A Coulomb centre in an anisotropic trap

(a) A particle in three dimensions has H = p₁² + p₂² + (4/9)p₃² − 1/r + y²/4 + z²/4, with ħ = 1 and momenta p₁, p₂, p₃ along x, y, z. Enclose its lowest energy E₀.
(b) As in (a), with H = p₁² + p₂² + (4/9)p₃² − 1/r + x²/16 + y²/4 + z²/4.
(c) As in (a), with H = p₁² + p₂² + (4/9)p₃² − 1/r + x² + y²/4 + z²/4.

Bounds are rounded outwards (lower ones down, upper ones up). Gaps and percentages come from the rounded numbers as printed.

(a) Split the coefficient of pᵢ² as sᵢ² + tᵢ². Expanding Σ‖(sᵢ∂ᵢ + κxᵢ/r)ψ‖² ≥ 0 gives Σsᵢ²pᵢ² ≥ (κ/r)Σsᵢ(1 − xᵢ²/r²) − κ², and the last sum is at least that of the two smallest sᵢ, so κ can be set to cancel the Coulomb term. The rest of each kinetic term goes to the trap, as t²p² + w²x² ≥ tw.

All of the kinetic energy: s = (1, 1, 2/3) needs κ = 1/(2/3 + 1) = 3/5, so E₀ ≥ −9/25 = −0.36.

One share for all axes: s = (4/5, 4/5, 8/15) leaves t = (3/5, 3/5, 2/5), and needs κ = 1/(8/15 + 4/5) = 3/4, so E₀ ≥ −9/16 + 3/10 + 1/5 = −1/16 > −0.063.

A radial state sees the averages over the axes, (22/27)(−∇² + V) with V = 9r²/44 − 27/(22r); call the bracket's lowest level ε. Take ψ = (1 + r)φ with φ = e^(−3r/2), so that ψ′/φ = −3r/2 − 1/2. Averaging over the normalized φ², ⟨rⁿ⁺¹⟩/⟨rⁿ⟩ = (n + 3)/3, so ⟨1/r⟩ = 3/2, ⟨r⟩ = 1, ⟨r²⟩ = 4/3, ⟨r³⟩ = 20/9 and ⟨r⁴⟩ = 40/9. Then
  norm = ⟨r² + 2r + 1⟩ = 4/3 + 2 + 1 = 13/3
  kinetic = ⟨9r²/4 + 3r/2 + 1/4⟩ = 3 + 3/2 + 1/4 = 19/4
  potential = ⟨9r⁴/44 + 9r³/22 + 9r²/44 − 27r/22 − 27/11 − 27/(22r)⟩ = 10/11 + 10/11 + 3/11 − 27/22 − 27/11 − 81/44 = −151/44
and ε ≤ (19/4 − 151/44)/(13/3) = 87/286 < 0.305. Hence, from the unrounded value, E₀ ≤ (22/27)ε ≤ 29/117 < 0.248.

So −0.063 ≤ E₀ ≤ 0.248, a gap of 39% of the kinetic energy (0.788). Numerically (uncertified) E₀ ≈ 0.1281. On the same scale the lower bounds −0.360 and −0.063 miss it by 62% and 24%, and the upper by 15%.

(b) All of the kinetic energy: s = (1, 1, 2/3) needs κ = 1/(2/3 + 1) = 3/5, so E₀ ≥ −9/25 = −0.36.

One share for all axes: s = (4/5, 4/5, 8/15) leaves t = (3/5, 3/5, 2/5), and needs κ = 1/(8/15 + 4/5) = 3/4, so E₀ ≥ −9/16 + 3/20 + 3/10 + 1/5 = 7/80 > 0.087.

A radial state sees the averages over the axes, (22/27)(−∇² + V) with V = 81r²/352 − 27/(22r); call the bracket's lowest level ε. Take ψ = (1 + 5r/3)φ with φ = e^(−5r/3), so that ψ′/φ = −25r/9. Averaging over the normalized φ², ⟨rⁿ⁺¹⟩/⟨rⁿ⟩ = 3(n + 3)/10, so ⟨1/r⟩ = 5/3, ⟨r⟩ = 9/10, ⟨r²⟩ = 27/25, ⟨r³⟩ = 81/50 and ⟨r⁴⟩ = 729/250. Then
  norm = ⟨25r²/9 + 10r/3 + 1⟩ = 3 + 3 + 1 = 7
  kinetic = ⟨625r²/81⟩ = 25/3
  potential = ⟨225r⁴/352 + 135r³/176 + 81r²/352 − 75r/22 − 45/11 − 27/(22r)⟩ = 6561/3520 + 2187/1760 + 2187/8800 − 135/44 − 45/11 − 45/22 = −102951/17600
and ε ≤ (25/3 − 102951/17600)/7 < 0.355. Hence, from the unrounded value, E₀ ≤ (22/27)ε ≤ 131147/453600 < 0.290.

So 0.087 ≤ E₀ ≤ 0.290, a gap of 23% of the kinetic energy (0.877). Numerically (uncertified) E₀ ≈ 0.2060. On the same scale the lower bounds −0.360 and 0.087 miss it by 65% and 14%, and the upper by 9.6%.

(c) All of the kinetic energy: s = (1, 1, 2/3) needs κ = 1/(2/3 + 1) = 3/5, so E₀ ≥ −9/25 = −0.36.

One share for all axes: s = (4/5, 4/5, 8/15) leaves t = (3/5, 3/5, 2/5), and needs κ = 1/(8/15 + 4/5) = 3/4, so E₀ ≥ −9/16 + 3/5 + 3/10 + 1/5 = 43/80 > 0.537.

A share for each axis: s = (3/5, 3/5, 8/13) leaves t = (4/5, 4/5, 10/39), and needs κ = 1/(3/5 + 3/5) = 5/6, so E₀ ≥ −25/36 + 4/5 + 2/5 + 5/39 = 1483/2340 > 0.633.

A radial state sees the averages over the axes, (22/27)(−∇² + V) with V = 27r²/44 − 27/(22r); call the bracket's lowest level ε. The state ψ = e^(−a²r²/2) has ⟨rⁿ⁺²⟩/⟨rⁿ⟩ = (n + 3)/(2a²) and ⟨r⟩ = 2/(√π·a), and kinetic energy 3a²/2. So ⟨−∇² + V⟩ = 3a²/2 + 81/(88a²) − 27a/(11√π), which has a minimum near a = 1.03, and a = 1 gives ε ≤ 3/2 + 81/88 − 27/(11√π) < 1.036. Hence, from the unrounded value, E₀ ≤ (22/27)ε ≤ 71/36 − 2/√π < 0.844.

So 0.633 ≤ E₀ ≤ 0.844, a gap of 16% of the kinetic energy (1.30). Numerically (uncertified) E₀ ≈ 0.7522. On the same scale the lower bounds −0.360, 0.537 and 0.633 miss it by 86%, 17% and 9.2%, and the upper by 7.1%.